Onsager's bound with moving nuclei: three of charge 1 and mass 1, with three of charge −1

In the 3D continuum and in atomic units, three particles of mass 1 and charge 1 and three of mass 1 and charge −1 interact by Coulomb forces alone. No exchange symmetry is imposed. Bound E, the bottom of the spectrum at zero total momentum.

Final and intermediate bounds are rounded outwards (lower ones down, upper ones up), with their coefficients rounded in the safe direction. Gaps come from the printed bounds.

1. Equal shares. Drop the repulsions, and let each particle split its kinetic energy equally among its attractive pairs. Each of the 9 pairs is a hydrogen atom, ak² − 1/r ≥ −1/(4a), where k is conjugate to r and a = 1/6 + 1/6 = 1/3. So E ≥ −9/(4·(1/3)) = −6.75.

2. Tuned shares. Write the momenta as Q/3 + uᵢ for the positive particles and −Q/3 + vⱼ for the negative ones, where Σ uᵢ = Σ vⱼ = 0. Let S = Σ uᵢ² and S′ = Σ vⱼ². The commutators of rᵢⱼ with uᵢ, −vⱼ and Q are 2/3, 2/3 and 1 times the canonical one. The kinetic energy is S/2 + S′/2 + Q²/3. Since (2/3)·0.554 + (2/3)·0.554 + 98/375 = 1, k = 0.554uᵢ − 0.554vⱼ + (98/375)Q is conjugate to rᵢⱼ, and Σ k² ≤ 0.92075S + 0.92075S′ + 0.61466Q². With a = 0.542, aΣ k² is at most the kinetic energy, term by term, so E ≥ −9/(4·0.542) = −1125/271 ≥ −4.152.

3. Onsager's argument. Split 1/r = w + s with s = δ/(e^(δr) − 1). At wavenumber cδ, w's Fourier transform is proportional to 1/c² − Σ 2n/(n² + c²)², which is positive (Mathieu). So Σ qᵢqⱼw ≥ 0 with i = j included, and w(0) = δ/2. The w terms of all pairs are at least −(3 + 3)δ/4. Of the s terms keep only the attractions, with the last step's a and Hulthén's ak² − s ≥ −(1 − aδ)²/(4a):
E ≥ −9(1 − 0.542δ)²/(4·0.542) − 3δ/2 ≥ −4.152 + 3δ − 1.2195δ². At δ = 1.2, E ≥ −2.309.

4. A trial state. Form three separate atoms. In a product of e^(−ζr) about a nucleus, the recoil's cross terms vanish, and the reduced mass is 1/2.
With one particle attached, the energy ζ² − ζ is −1/4 at ζ = 1/2.
So E ≤ −3·(1/4) = −0.75.

Result: −2.309 ≤ E ≤ −0.75. Relative to the trial state's total binding, 0.75, the gaps are 800% (equal shares), 454% (tuned shares) and 208% (Onsager).

Second case. Three particles of mass 2 and charge 1 and three of mass 1 and charge −1 interact by Coulomb forces alone.

1. Equal shares. Each of the 9 pairs is a hydrogen atom, ak² − 1/r ≥ −1/(4a), where k is conjugate to r and a = 1/12 + 1/6 = 1/4. So E ≥ −9/(4·(1/4)) = −9.

2. Tuned shares. The kinetic energy is S/4 + S′/2 + Q²/4. Since (2/3)·0.457 + (2/3)·0.647 + 0.264 = 1, k = 0.457uᵢ − 0.647vⱼ + 0.264Q is conjugate to rᵢⱼ, and Σ k² ≤ 0.62655S + 1.2559S′ + 0.62727Q². With a = 0.398, aΣ k² is at most the kinetic energy, term by term, so E ≥ −9/(4·0.398) = −1125/199 ≥ −5.654.

3. Onsager's argument. The w terms of all pairs are at least −(3 + 3)δ/4. Of the s terms keep only the attractions, with the last step's a and Hulthén's ak² − s ≥ −(1 − aδ)²/(4a):
E ≥ −9(1 − 0.398δ)²/(4·0.398) − 3δ/2 ≥ −5.654 + 3δ − 0.8955δ². At δ = 1.7, E ≥ −3.142.

4. A trial state. Form three separate atoms. In a product of e^(−ζr) about a nucleus, the recoil's cross terms vanish, and the reduced mass is 2/3.
With one particle attached, the energy 3ζ²/4 − ζ is −1/3 at ζ = 2/3.
So E ≤ −3·(1/3) = −1.

Result: −3.142 ≤ E ≤ −1. Relative to the trial state's total binding, 1, the gaps are 800% (equal shares), 465% (tuned shares) and 214% (Onsager).

Third case. Three particles of mass 4 and charge 1 and three of mass 1 and charge −1 interact by Coulomb forces alone.

1. Equal shares. Each of the 9 pairs is a hydrogen atom, ak² − 1/r ≥ −1/(4a), where k is conjugate to r and a = 1/24 + 1/6 = 5/24. So E ≥ −9/(4·(5/24)) = −10.8.

2. Tuned shares. The kinetic energy is S/8 + S′/2 + 5Q²/24. Since (2/3)·0.364 + (2/3)·0.729 + 407/1500 = 1, k = 0.364uᵢ − 0.729vⱼ + (407/1500)Q is conjugate to rᵢⱼ, and Σ k² ≤ 0.39749S + 1.5944S′ + 0.66260Q². With a = 0.313, aΣ k² is at most the kinetic energy, term by term, so E ≥ −9/(4·0.313) = −2250/313 ≥ −7.189.

3. Onsager's argument. The w terms of all pairs are at least −(3 + 3)δ/4. Of the s terms keep only the attractions, with the last step's a and Hulthén's ak² − s ≥ −(1 − aδ)²/(4a):
E ≥ −9(1 − 0.313δ)²/(4·0.313) − 3δ/2 ≥ −7.189 + 3δ − 0.70425δ². At δ = 2.1, E ≥ −3.995.

4. A trial state. Form three separate atoms. In a product of e^(−ζr) about a nucleus, the recoil's cross terms vanish, and the reduced mass is 0.8.
With one particle attached, the energy 5ζ²/8 − ζ is −0.4 at ζ = 0.8.
So E ≤ −3·0.4 = −1.2.

Result: −3.995 ≤ E ≤ −1.2. Relative to the trial state's total binding, 1.2, the gaps are 800% (equal shares), 499% (tuned shares) and 233% (Onsager).

Fourth case. Three particles of mass 50 and charge 1 and three of mass 1 and charge −1 interact by Coulomb forces alone.

1. Equal shares. Each of the 9 pairs is a hydrogen atom, ak² − 1/r ≥ −1/(4a), where k is conjugate to r and a = 1/300 + 1/6 = 0.17. So E ≥ −9/(4·0.17) = −225/17 ≥ −13.236.

2. Tuned shares. The kinetic energy is S/100 + S′/2 + 0.17Q². Since (2/3)·0.129 + (2/3)·0.911 + 23/75 = 1, k = 0.129uᵢ − 0.911vⱼ + (23/75)Q is conjugate to rᵢⱼ, and Σ k² ≤ 0.049923S + 2.4898S′ + 0.8464Q². With a = 0.200, aΣ k² is at most the kinetic energy, term by term, so E ≥ −9/(4·0.200) = −11.25.

3. Onsager's argument. The w terms of all pairs are at least −(3 + 3)δ/4. Of the s terms keep only the attractions, with the last step's a and Hulthén's ak² − s ≥ −(1 − aδ)²/(4a):
E ≥ −9(1 − 0.200δ)²/(4·0.200) − 3δ/2 ≥ −11.25 + 3δ − 0.45δ². At δ = 3.3, E ≥ −6.251.

4. A trial state. Form three separate atoms. In a product of e^(−ζr) about a nucleus, the recoil's cross terms vanish, and the reduced mass is 50/51.
With one particle attached, the energy 0.51ζ² − ζ is −25/51 at ζ = 50/51.
So E ≤ −3·(25/51) = −25/17 ≤ −1.470.

Result: −6.251 ≤ E ≤ −1.470. Relative to the trial state's total binding, 1.470, the gaps are 800% (equal shares), 665% (tuned shares) and 325% (Onsager).